Two-dimensional BN¹¹⁺ at a bond length of 0.05: finding a lower bound with a short, complete proof

An electron moves in the xz plane around two fixed nuclei on the z axis: A, of charge 7, at z = −0.025, and B, of charge 5, at z = 0.025. Its distances are a from A and b from B. E is the ground-state energy. In atomic units, without the constant Coulomb energy between A and B,
  H = −∇²/2 + V, with V = −7/a − 5/b.
A large variational calculation gives E ≈ −210.706 (computed), and the continuum starts at 0. The task is to prove a lower bound without a basis set.

Use the elliptic coordinates λ = 20(a + b) and μ = 20(a − b), and let p = λ² − μ², so that λ ≥ 1, −1 ≤ μ ≤ 1 and V = 80μ/p − 480λ/p. The lowest state is unique and has no nodes, so it is a function of λ and μ. With Δ = ∇²,
  |∇λ|² = 1600(λ² − 1)/p, |∇μ|² = 1600(1 − μ²)/p, ∇λ·∇μ = 0, Δλ = 1600λ/p, Δμ = −1600μ/p.

The local energy of φ = exp(−S) is
  W = Hφ/φ = V + ΔS/2 − |∇S|²/2.
For any state ψ of this form, integration by parts gives ⟨ψ|H − W|ψ⟩ = ∫|∇ψ − ψ∇φ/φ|²/2 ≥ 0, so E ≥ inf W (Barta's inequality). Here S must be finite inside the region. It may have cusps, but no kink across a line, which would add a delta function to W. To be checked by hand, the proof must be short, so allow at most 20 terms in the numerator of W minus a constant, as one fraction in λ and μ. Limits are for ε → 0⁺. Proved bounds are rounded outwards.

A beam search adds simple terms to S one at a time, within that limit, with constants sized from the variational calculation. At each step it keeps up to three forms of S, judged by their gap to the computed E and the length of the numerator, and in all it tries about 120. The steps below retrace the winning form, and show in hindsight that all but the last fall short of the final bound. Each new term is compared with others that are picked afterwards, from those that do clearly worse, or from the best few of those that are too long for the search.

Start with S = αλ + βμ, for which
  W = −800α²(λ² − 1)/p − 800β²(1 − μ²)/p + 160(5α − 3)λ/p + 80(1 − 10β)μ/p.
A search over simple configurations finds a few that bound inf W from above.
  At λ = 1 + ε, μ = −1 (at A), εW tends to C₁ = 400α + 400β − 280, which must not be negative.
  At λ = 2, μ = 1 (on the axis, 0.025 from B), W is W₁ = −800α² + 1600α/3 − 800β/3 − 880/3.
So inf W ≤ W₁ + 2C₁/3 = −800α² + 800α − 480 = −280 − 200(2α − 1)². Whatever the coefficients, that is at most −280.

Some candidates for a term γf, with all the coefficients optimized (computed):
  f | terms in the numerator | best γ | inf W
  ln(3 + λ² − μ²) | 22 | 0.20 | −253
  μ² | 7 | −0.064 | −220
  1/(3 − μ) | 17 | −1.4 | −235
  μ⁶ | 11 | −0.012 | −257
  ln(λ) | 7 | no gain (meaning under about 1% of what is left to gain)
The winning form has f = μ², for which Δf = 3200(1 − 2μ²)/p, so that S = αλ + βμ + γμ² and
  W = 1600γ(1 − μ²)/p − 800α²(λ² − 1)/p + 160(5α − 3)λ/p + 80(1 − 10β)μ/p − 1600γμ²/p − 800(1 − μ²)(β + 2γμ)²/p.
A search over simple configurations finds a few that bound inf W from above.
  At λ = 1.5, μ = −2/3 (0.021 from A), W is W₁ = −7200α²/13 − 3200β²/13 + 25600βγ/39 − 51200γ²/117 + 8640α/13 + 3840β/13 + 1280γ/13 − 5568/13.
  At λ = 2, μ = 1 (on the axis, 0.025 from B), W is W₂ = −800α² + 1600α/3 − 800β/3 − 1600γ/3 − 880/3.
So inf W ≤ 65W₁/101 + 36W₂/101 = −64800α²/101 − 16000β²/101 + 128000βγ/303 − 256000γ²/909 + 62400α/101 + 9600β/101 − 12800γ/101 − 38400/101, which is concave. Whatever the coefficients, that is at most −217.2.

Some candidates for a term δf, with all the coefficients optimized (computed):
  f | terms in the numerator | best δ | inf W
  λ² | 9 | no gain
  1/(3 − μ) | 19 | −0.18 | −218.4
  ln(1 + λ) | 12 | −0.066 | −213.8
  ln(2 + λ + μ) | 21 | −0.070 | −216.4
  ln(3 − μ) | 13 | 0.21 | −218.2
  ln(3 + μ) | 13 | −0.23 | −217.2
The winning form has f = ln(1 + λ), for which Δf = (1600λ/(1 + λ) − 1600(λ² − 1)/(1 + λ)²)/p, so that S = αλ + βμ + γμ² + δ ln(1 + λ) and
  W = 1600γ(1 − μ²)/p + 160(5α − 3)λ/p + 80(1 − 10β)μ/p − 1600γμ²/p + 800δλ/(p(1 + λ)) − 800δ(λ² − 1)/(p(1 + λ)²) − 800(α + δ/(1 + λ))²(λ² − 1)/p − 800(1 − μ²)(β + 2γμ)²/p.
A search over simple configurations finds a few that bound inf W from above.
  At λ = 1, μ = ε − 1 (at A), εW tends to C₁ = 400α + 400β − 800γ + 200δ − 280, which must not be negative.
  At λ = 1, μ = −0.5 (between A and B, 0.013 from A), W is W₁ = −800β² + 1600βγ − 800γ² + 3200α/3 + 1600β/3 + 3200γ/3 + 1600δ/3 − 2080/3.
  At λ = 3, μ = −1 (on the axis, 0.050 from A), W is W₂ = −800α² − 400αδ − 50δ² + 300α + 100β − 200γ + 25δ − 190.
  At λ = 2, μ = −1 (on the axis, 0.025 from A), W is W₃ = −800α² − 1600αδ/3 − 800δ²/9 + 1600α/3 + 800β/3 − 1600γ/3 + 800δ/9 − 1040/3.
  At λ = 2, μ = 1 (on the axis, 0.025 from B), W is W₄ = −800α² − 1600αδ/3 − 800δ²/9 + 1600α/3 − 800β/3 − 1600γ/3 + 800δ/9 − 880/3.
So inf W ≤ 6W₁/25 + 3W₂/10 + W₃/25 + 21W₄/50 + 11C₁/600 = −608α² − 1096αδ/3 − 192β² + 384βγ − 192γ² − 503δ²/9 + 1796α/3 + 64β − 64γ + 3241δ/18 − 1828/5, which is concave. Whatever the coefficients, that is at most −212.8.

Some candidates for a term ηf, with all the coefficients optimized (computed):
  f | terms in the numerator | best η | inf W
  ln(λ) | 14 | 0.0029 | −213.7
  μ⁵ | 22 | −0.0016 | −212.2
  1/λ | 16 | −0.00098 | −213.7
  ln(3 + μ) | 20 | −0.22 | −211.1
The winning form has f = ln(3 + μ), for which Δf = (1600(μ² − 1)/(3 + μ)² − 1600μ/(3 + μ))/p, so that S = αλ + βμ + γμ² + δ ln(1 + λ) + η ln(3 + μ).
The optimum has α ≈ 0.511, β ≈ 0.183, γ ≈ −0.0760, δ ≈ −0.0695 and η ≈ −0.222, and gives inf W ≈ −211.08. To leave room to round the coefficients, aim for E ≥ −211.1. No short proof of that is found, nor of E ≥ −211.2, so settle for E ≥ −211.4.

Round the coefficients to fractions one at a time, optimizing the rest again. Repeat with larger denominators, and keep the shortest proof found. With S = 0.511λ + 0.183μ − 0.076μ² − 0.069 ln(1 + λ) − 0.222 ln(3 + μ),
  p(V + 211.4) = 211.4λ² − 480λ + 80μ − 211.4μ²
  pΔS/2 = 408.8λ − 55.2λ/(1 + λ) + 55.2(λ² − 1)/(1 + λ)² − 121.6(1 − μ²) − 146.4μ + 121.6μ² + 177.6μ/(3 + μ) + 177.6(1 − μ²)/(3 + μ)²
  p|∇S|²/2 = 800(0.511 − 0.069/(1 + λ))²(λ² − 1) + 800(1 − μ²)(0.183 − 0.152μ − 0.222/(3 + μ))²
The variables separate, as p(W + 211.4) = F + G with
  F = −71.2λ + 211.4λ² − 55.2λ/(1 + λ) + 55.2(λ² − 1)/(1 + λ)² − 800(0.511 − 0.069/(1 + λ))²(λ² − 1)
  G = −121.6(1 − μ²) − 66.4μ − 89.8μ² + 177.6μ/(3 + μ) + 177.6(1 − μ²)/(3 + μ)² − 800(1 − μ²)(0.183 − 0.152μ − 0.222/(3 + μ))²
Numerically, F is lowest near λ = 1.00, at 112.600, and G near μ = 0.81, at −112.556. As p > 0, it is enough to prove F ≥ 112.58 and G ≥ −112.58.
Clearing the denominators of F,
  N = 1250(1 + λ)(F − 112.58) = −14361 + 26635λ − 15353λ² + 3129λ³
Put λ = 1 + w, with w ≥ 0. Then
  N = 50 + 5316w − 5966w² + 3129w³
Rounding each coefficient down gives N ≥ 50Q, where
  Q = 1 + 100w − 120w² + 60w³
    Its terms come closest to cancelling near w = 1.3, so try simple squares, including some that are small there, and choose among them by linear programming:
    = 60w(1 − w)² + 1 + 40w
Clearing the denominators of G,
  M = 1250(3 + μ)²(112.58 + G) = 13596 + 29892μ − 19717μ² − 106034μ³ − 8233μ⁴ + 82992μ⁵ + 23104μ⁶
Put μ = 1 − 2v, with 0 ≤ v ≤ 1. Then
  M = 15600 − 386016v + 3157052v² − 9224272v³ + 12052592v⁴ − 7091712v⁵ + 1478656v⁶
    = 900(1 − v)²(3 − 34v + 40v²)² + 270(1 − v)(4 − 48v + 63v²)² + 265(1 − v)(6 − 71v + 84v²)²/3 + 5717v²(1 − v)/3 + 2v²(1 − v)²(26009 + 2579v + 18490v²) + 224v + 1676v⁶
In the final forms, every term is a product of squares and of factors that are nonnegative in the allowed ranges, so W ≥ −211.4 everywhere, and E ≥ −211.4.